The ground-state spin of Fe₈ as a sulfide-bridged doubly bridged double cubane

Sites 1, 2, 4, 6, 7, 8 are Fe³⁺ (s = 5/2); sites 3, 5 are Fe²⁺ (s = 2). H = Σ J Sᵢ·Sⱼ over 14 bonds (model values, cm⁻¹):
J = 200 on 1–2, 1–4, 2–4, 3–4, 5–6, 6–7, 6–8, 7–8
J = 150 on 3–6, 4–5
J = 100 on 1–3, 2–3, 5–7, 5–8
Without diagonalizing, which total spin from 0 to 19 has the least energy E(S)? M is the total Sᶻ.

Bounds are rounded outwards (lower ones down, upper ones up). Differences and the percentage come from the printed bounds.

Lieb–Mattis fails on the loop 1–2–3–1, with its 3 antiferromagnetic bonds. A best collinear state turns 2, 3, 5, 7 down and frustrates 1–4, 2–3, 5–7, 6–8, for an energy −13000 + 2×3500 = −6000 and |M| = 1.

S(A) sums the spins on the sites A, and a ⊗ b → c gives the sizes of two spins and of their sum. In a coupled state Sᵢ acts as gᵢS(A) (projection theorem), with g = 1 at first. Joining A to B adds the energy K times the product S(A)·S(B), where K = Σ J gᵢgⱼ over the bonds between them:
  Align S(3,5) to 4: g = 1/2.
  S₇ with S₈, 5/2 ⊗ 5/2 → 1: product (2 − 8.75 − 8.75)/2 = −7.75, K = 200, energy −1550; g scales by 1/2 and 1/2.
  S₁ with S₂, 5/2 ⊗ 5/2 → 1: product (2 − 8.75 − 8.75)/2 = −7.75, K = 200, energy −1550; g scales by 1/2 and 1/2.
  S(3,5) with S(7,8), 4 ⊗ 1 → 5: product (30 − 20 − 2)/2 = 4, K = 2×100×(1/2)×(1/2) = 50, energy 200; g scales by (20 + 4)/30 = 4/5 and 1/5.
  S(3,5,7,8) with S₆, 5 ⊗ 5/2 → 5/2: product (8.75 − 30 − 8.75)/2 = −15, K = 150×(2/5) + 200×(2/5) + 2×200×(1/10) = 180, energy −2700; g scales by (30 − 15)/8.75 = 12/7 and −5/7.
  S(1,2) with S(3,5,6,7,8), 1 ⊗ 5/2 → 7/2: product (15.75 − 2 − 8.75)/2 = 2.5, K = 2×100×(1/2)×(24/35) = 480/7, energy 1200/7; g scales by (2 + 2.5)/15.75 = 2/7 and 5/7.
  S(1,2,3,5,6,7,8) with S₄, 7/2 ⊗ 5/2 → 1: product (2 − 15.75 − 8.75)/2 = −11.25, K = 2×200×(1/7) + 200×(24/49) + 150×(24/49) = 1600/7, energy −18000/7.
So min E ≤ −2×1550 + 200 − 2700 + 1200/7 − 18000/7 = −8000, with S = 1. A matrix-product state certifies E(1) ≤ −8066.4. Any sector with a lower bound above that is out.

Split H − 250M into solvable pieces, whose minima add up to a lower bound. M′ is a piece's own M:
  50 S₃·S₆ is least at 2 ⊗ 5/2 → 1/2: 50×(−7) = −350; likewise S₄·S₅
  50 S(1,2,4)² is least at spin 1/2: 50×0.75 = 37.5; likewise S(6,7,8)²
  50 S(1,2,3,4)² − 250M′ is least at spin 3/2: 50×3.75 − 250×(3/2) = −187.5; likewise S(5,6,7,8)²
  100 S(3,5)·S(4,6) is least at 4 ⊗ 5 → 1: 100×(−24) = −2400
Bonds in several pieces get their full J: 2×100 = 200 on 1–2, 1–4, 3–4; 100 + 50 = 150 on 3–6 (and bonds equivalent by symmetry). The pieces' fields total 250 on every site. Subtract the squares' s(s+1) terms, 5850. The sum is −2×350 + 2×37.5 − 2×187.5 − 2400 − 5850 = −9250, so at M = S, E(S) ≥ −9250 + 250S. That reaches −8066.4 at S ≈ 4.73, and excludes S ≥ 5.

A moment bound minimizes ⟨H⟩ requiring only ⟨O†O⟩ ≥ 0 for spin polynomials O of a given degree (at degree 3, scalars and vectors on connected sites), and that S² acts as S(S+1) in the moments used. Optimality adds two facts about a sector's lowest state: ⟨[H, Sᵢ·Sⱼ×Sₖ]⟩ = 0, and ⟨[O, [H, O]]⟩ ≥ 0 for O = Σ c Sᵢ·Sⱼ. Certified bounds on E(S) (costs are for S = 1), with a dash where one wasn't run:
S | multiplets | degree 1 (10 moments, <0.1 s) ≥ | degree 2 (109, <0.1 s) ≥ | + optimality (109, 0.2 s) ≥ | + degree 3 (496, 0.5 s) ≥ | trial ≤
0 | 2085 | −8872.9 | −8014.3 | −8013.7 | −8011.3 | −7950.6
1 | 6005 | −9119.3 | −8073.5 | −8071.4 | −8066.7 | −8066.4
2 | 9225 | −9172.9 | −8034.7 | −8032.6 | −8026.9 | −7974.8
3 | 11,425 | −9121.4 | −7896.5 | – | – | –
4 | 12,460 | −8968.3 | −7658.0 | – | – | –
The spins not listed are already excluded.

Degree 1 removes none; degree 2 removes S = 0, 2, 3 and 4. E(1) is enclosed to 0.3 cm⁻¹ (0.0037% of 8066.4). So the ground state has S = 1, as the collinear state suggests. The lowest level of another spin lies between −8026.9 + 8066.4 = 39.5 and −7974.8 + 8066.7 = 91.9 cm⁻¹ higher.

Uncertified mean ⟨Sᶻᵢ⟩ at M = S = 1 in the last relaxation (trial state in brackets): 0.32 (0.32) on {1,2,7,8}, 1.06 (1.06) on {3,5}, −1.19 (−1.19) on {4,6}. Over all sites they add up to M, apart from rounding.